Ground-state bootstrap of coupled anharmonic modes

On the whole of ℝ², with ħ = 1, H = ½(p_x² + p_y²) + V and
  V = x² + x⁴ + 0.5y² + y⁴ + x³y + 0.5xy.
Bound the ground energy E₀ on both sides.

Bounds, including derived ones, are rounded outwards (lower ones down, upper ones up). Widths and growth factors come from the printed numbers, and keep two significant digits.

The ground state is invariant under (x, y) → (−x, −y). The partial derivatives of V are
  V_x = 4x³ + 3x²y + 2x + 0.5y
  V_y = x³ + 4y³ + 0.5x + y
Stationarity, ⟨[H, O]⟩ = 0, gives
  O = xp_x: ⟨p_x²⟩ = 4⟨x⁴⟩ + 3⟨x³y⟩ + 2⟨x²⟩ + 0.5⟨xy⟩
  O = yp_y: ⟨p_y²⟩ = ⟨x³y⟩ + 4⟨y⁴⟩ + 0.5⟨xy⟩ + ⟨y²⟩
  O = xp_y − yp_x: ⟨x⁴⟩ − 4⟨x³y⟩ − 3⟨x²y²⟩ + 4⟨xy³⟩ + 0.5⟨x²⟩ − ⟨xy⟩ − 0.5⟨y²⟩ = 0
So E₀ = ⟨ε⟩, with ε = 3x⁴ + 3x³y + 3y⁴ + 2x² + xy + y².

Every state has ⟨O†O⟩ ≥ 0, and the ground state also has ⟨O†[H, O]⟩ ≥ 0, as O cannot lower its energy. For O = ∂_x + W, with a polynomial W, these are ⟨P⟩ ≥ 0 and ⟨N⟩ ≥ 0, where
  P = xV_x + W² − W_x, N = ½V_xx − 2WV_x + 0.5|∇W|², and likewise in the other variables.

From below:
  O = ∂_x + 1.7x + 0.2y: P₁ = 4x⁴ + 3x³y + 4.89x² + 1.18xy + 0.04y² − 1.7
  O = ∂_y + 0.2x + 1.5y: P₂ = x³y + 4y⁴ + 0.04x² + 1.1xy + 3.25y² − 1.5
  ε − 0.5P₁ − 0.5P₂ = x⁴ + x³y + y⁴ − 0.465x² − 0.14xy − 0.645y² + 1.6
This equals 1.34 + vᵀGv, where the positive pivots of G's Gaussian elimination show that it is a sum of squares:
  v = (y², xy, x², 1), G = [1, 0, −0.2, −0.3225; 0, 0.4, 0.5, −0.07; −0.2, 0.5, 1, −0.2325; −0.3225, −0.07, −0.2325, 0.26], pivots ≈ 1.0, 0.40, 0.34, 0.013
Hence E₀ ≥ 1.34.

From above:
  O = ∂_x + 2.5x: N₃ = −20x⁴ − 15x³y − 4x² + 0.5xy + 4.125
  O = ∂_y + 2.7y: N₄ = −5.4x³y − 21.6y⁴ − 2.7xy + 0.6y² + 4.145
  −ε − 0.24N₃ − 0.2N₄ = 1.8x⁴ + 1.68x³y + 1.32y⁴ − 1.04x² − 0.58xy − 1.12y² − 1.819
This equals −2.29 + vᵀGv:
  v = (y², xy, x², 1), G = [1.32, 0, −0.2, −0.56; 0, 0.4, 0.84, −0.29; −0.2, 0.84, 1.8, −0.52; −0.56, −0.29, −0.52, 0.471], pivots ≈ 1.3, 0.40, 0.0057, 0.020
Hence E₀ ≤ 2.29.

Give weight 1 to x and y and weight 2 to each momentum. Both conditions, for all O up to a total weight, and stationarity, for products of two such O, form a semidefinite program in the moments. Its least and greatest ⟨H⟩ bound E₀, and its duals are checked exactly. The width between the bounds is relative to the zero-point energy, E₀ − min V ≈ 1.71.

constraints | free moments | lower | upper | width | seconds
⟨V⟩ with position moments only | 8 | −0.0001 | none | — | 0.01
weight 2, without ⟨O†[H, O]⟩ ≥ 0 | 7 | 1.41 | none | — | 0.02
weight 2 (8 operators) | 7 | 1.41 | 2.24 | 0.49 | 0.03
weight 3 (16 operators) | 15 | 1.7058 | 1.734 | 0.016 | 0.06
weight 4 (30 operators) | 24 | 1.7079385 | 1.70827 | 1.9×10⁻⁴ | 0.2
weight 5 (50 operators) | 39 | 1.70794686 | 1.70794720 | 2.0×10⁻⁷ | 0.6

Trial states give E₀ ≤ 1.731 (Hartree product) and E₀ ≤ 1.70794689 (44 oscillator states a variable). The bootstrap's upper bound passes the first at weight 4.

With constraints left out at weight 4, each bound's distance from the opposite end of the best interval, [1.70794686, 1.70794689], grows by the factor in brackets:

restriction | lower | upper
momenta appear in no product | 1.7019 (×720) | 2.20 (×1500)
⟨O†O⟩ only without momenta | 1.52 (×22000) | 1.768 (×190)
⟨O†O⟩ only to weight 3 | 1.7060 (×230) | 1.7148 (×21)
no O of weight 4 acts on x | 1.70713 (×97) | 1.721 (×40)
no O of weight 4 acts on y | 1.7066 (×160) | 1.725 (×53)

The same constraints bound other means. The further columns are uncertified.

mean of | certified at weight 4 | a loose optimum at weight 2, without ⟨O†[H, O]⟩ ≥ 0 | Hartree product state
x² | [0.24395, 0.24417] | 0.3023 | 0.23
y² | [0.26375, 0.26417] | 0.35 | 0.26
xy | [−0.03681, −0.03668] | −0.050 | 0 within 10⁻⁴
x⁴ | [0.16793, 0.16810] | 0.1187 | 0.15
p_x² | [1.05616, 1.05646] | 0.85 | 1.08

The loose optimum has ⟨x⁴⟩/⟨x²⟩² = 1.30, while the true ratio is in [2.816, 2.825]. The variance of x is at least 0.243, so the dipole sum rule makes its polarizability at least 4 × 0.243² ≥ 0.236. The harmonic approximation min V + ½Σω, with min V ≈ 0 and ω ≈ 0.89, 1.49, gives 1.19, which is provably too low.